Ground-space overlaps and the gap of a qubit chain with a matrix-product ground state

On an infinite chain with the states |0⟩, |1⟩, Ω has amplitudes ⋯A(s₁)A(s₂)⋯, where
A(0) = [[0,1], [0,3]]
A(1) = [[2,1], [−2,2]]
In H = Σhᵢ, each h projects 3 adjacent sites on the kernel of their density matrix in Ω. Bound the bulk gap Δ.

All bounds are rounded outwards (lower ones down, upper ones up). Percentages come from the printed bounds.

The entries of A(s₁)A(s₂)A(s₃) give the 3-site states that occur in Ω:
(1,1): −6|001⟩ − 8|011⟩ − 10|101⟩ − 4|111⟩
(1,2): 9|000⟩ + 6|001⟩ + 4|010⟩ + 2|011⟩ + 15|100⟩ + 10|101⟩ + 14|110⟩ + 10|111⟩
(2,1): −18|001⟩ − 24|011⟩ − 8|101⟩ − 20|111⟩
(2,2): 27|000⟩ + 18|001⟩ + 12|010⟩ + 6|011⟩ + 12|100⟩ + 8|101⟩ − 2|110⟩ − 4|111⟩
They span 4 of 8 dimensions. Products of length 2 span all 2×2 matrices and 3 sites have exactly 4 zero-energy states. So on any longer stretch those differ only by their end indices, and Ω is the infinite chain's only one.

Lower bounds. Let εₘ be the least nonzero level of m consecutive terms with open ends. Terms more than 2 apart commute, so their products are ≥ 0, and ‖h‖ ≤ 1. Squaring the block and adding its translates, as Knabe did, then gives Δ ≥ (mεₘ − 2²)/(m − 2), which no length below makes positive. A semidefinite program also finds a γ for which H² − γH splits into positive m-term pieces and positive distant products, so Δ ≥ γ.
m | largest matrix | εₘ ≥ | unknowns in the program | γ | seconds
3 | 32 | 0.1812 | 78 | fails (≈ −0.0011) | 0.02
4 | 64 | 0.1459 | 406 | 0.0971 | 0.1
5 | 128 | 0.1323 | 1830 | 0.113 | 2
6 | 256 | 0.1257 | 7750 | 0.1221 | 67
7 | 512 | 0.1216 | – | not run | 0.2
8 | 1024 | 0.1186 | – | not run | 1

The transfer map E(X) = ΣA(s)XA(s)ᵀ is [[4,2,2,2], [−4,4,−2,5], [−4,−2,4,5], [4,−4,−4,13]] on X₁₁,X₁₂,X₂₁,X₂₂. From (x − 6)(x − 12)(x² − 7x + 50) = 0 its top eigenvalue is λ = 12, with left eigenvector L = [[3,−1], [−1,4]] and right R = [[5,4], [4,12]]. The next in modulus is 7.07e^(±0.34πi), so the correlation length is 1.89.

Inner products of n-site ground states are entries of Eⁿ:
E²: [[8,4,4,54], [−4,−8,−44,67], [−4,−44,−8,67], [100,−52,−52,137]]
E³: [[216,−192,−192,758], [460,−220,−436,603], [460,−436,−220,603], [1364,−452,−452,1461]]
E⁴: [[5432,−2984,−2984,8366], [6876,−1500,−2796,5479], [6876,−2796,−1500,5479], [14916,−4020,−4020,17201]]
They fix δ = ‖G_XY G_YZ − G_XYZ‖, where G projects on the zero-energy states of adjacent stretches X, Y, Z. Following Fannes, Nachtergaele and Werner, cover the chain by blocks XY of m terms, s = |X| = |Z| sites apart. Each is at least εₘ(1 − G), and those projectors add up to an operator with gap at least 1 − 2δ. Averaging over the s placements gives Δ ≥ (s/m)εₘ(1 − 2δ):
3+2+3 sites: δ ≤ 0.708, no bound
3+3+3 sites: δ ≤ 0.355, Δ ≥ (3/4)·0.1459·0.29 ≥ 0.0317
4+3+4 sites: δ ≤ 0.342, Δ ≥ (4/5)·0.1323·0.316 ≥ 0.0334
4+4+4 sites: δ ≤ 0.203, Δ ≥ (4/6)·0.1257·0.594 ≥ 0.0497
5+4+5 sites: δ ≤ 0.199, Δ ≥ (5/7)·0.1216·0.602 ≥ 0.0522
5+5+5 sites: δ ≤ 0.117, Δ ≥ (5/8)·0.1186·0.766 ≥ 0.0567
Nachtergaele's martingale method instead sorts an excitation by the leftmost site Z at which it leaves the ground space. If YZ has n sites and m terms, X is infinite and δ√n < 1, then Δ ≥ εₘ(1 − δ√n)²/m:
∞+4+1 sites: δ ≤ 0.253, δ√5 ≤ 0.566, Δ ≥ 0.1812·0.434²/3 ≥ 0.0113
∞+5+1 sites: δ ≤ 0.133, δ√6 ≤ 0.326, Δ ≥ 0.1459·0.674²/4 ≥ 0.0165
∞+6+1 sites: δ ≤ 0.0577, δ√7 ≤ 0.153, Δ ≥ 0.1323·0.847²/5 ≥ 0.0189
∞+7+1 sites: δ ≤ 0.0426, δ√8 ≤ 0.121, Δ ≥ 0.1257·0.879²/6 ≥ 0.0161
∞+8+1 sites: δ ≤ 0.0268, δ√9 ≤ 0.081, Δ ≥ 0.1216·0.919²/7 ≥ 0.0146
∞+9+1 sites: δ ≤ 0.0129, δ√10 ≤ 0.041, Δ ≥ 0.1186·0.959²/8 ≥ 0.0136

One site has density matrix [[9,4], [4,6]]/15. A single mode Σₓe^(ikx)(Oₓ − ⟨O⟩)Ω is orthogonal to Ω, so Δ is at most its energy f/S, where f and S are the Fourier sums over all x of ⟨O₀†HOₓ⟩ and of the connected Cₓ = ⟨O₀†Oₓ⟩. Leaving out each O that repeats a bound:
O | ⟨O⟩ | C₀, C₁, C₂ | f | k | S | Δ ≤
|0⟩⟨0| | 3/5 | 6/25, 9/100, 53/1200 | 0.3147 + 0.05040 cos k + 0.03369 cos 2k | 0 | 624/1375 | 0.879
|0⟩⟨1| | 4/15 | 74/225, 4/225, −7/2700 | 0.453 − 0.0750 cos k + 0.0712 cos 2k | 0 | 604/1375 | 1.03
|1⟩⟨0| | 4/15 | 119/225, 4/225, −7/2700 | 0.7709 − 0.1963 cos k + 0.05989 cos 2k | 0 | 879/1375 | 0.993
Optimizing a plane wave of one tensor that replaces the A's on 1, 2, 3, 4, 5, 6 sites (4, 8, 16, 32, 64, 128 parameters, 0.09 s) gives Δ ≤ 0.143, 0.1287, 0.1273, 0.1269, 0.1267, 0.1267 at k = 0, 13π/48, 13π/48, 13π/48, 13π/48, 13π/48.

So 0.1221 ≤ Δ ≤ 0.1267, a width of 3.6% of the upper bound. Overlapping blocks reach 45% of the upper bound, and the martingale method 15%.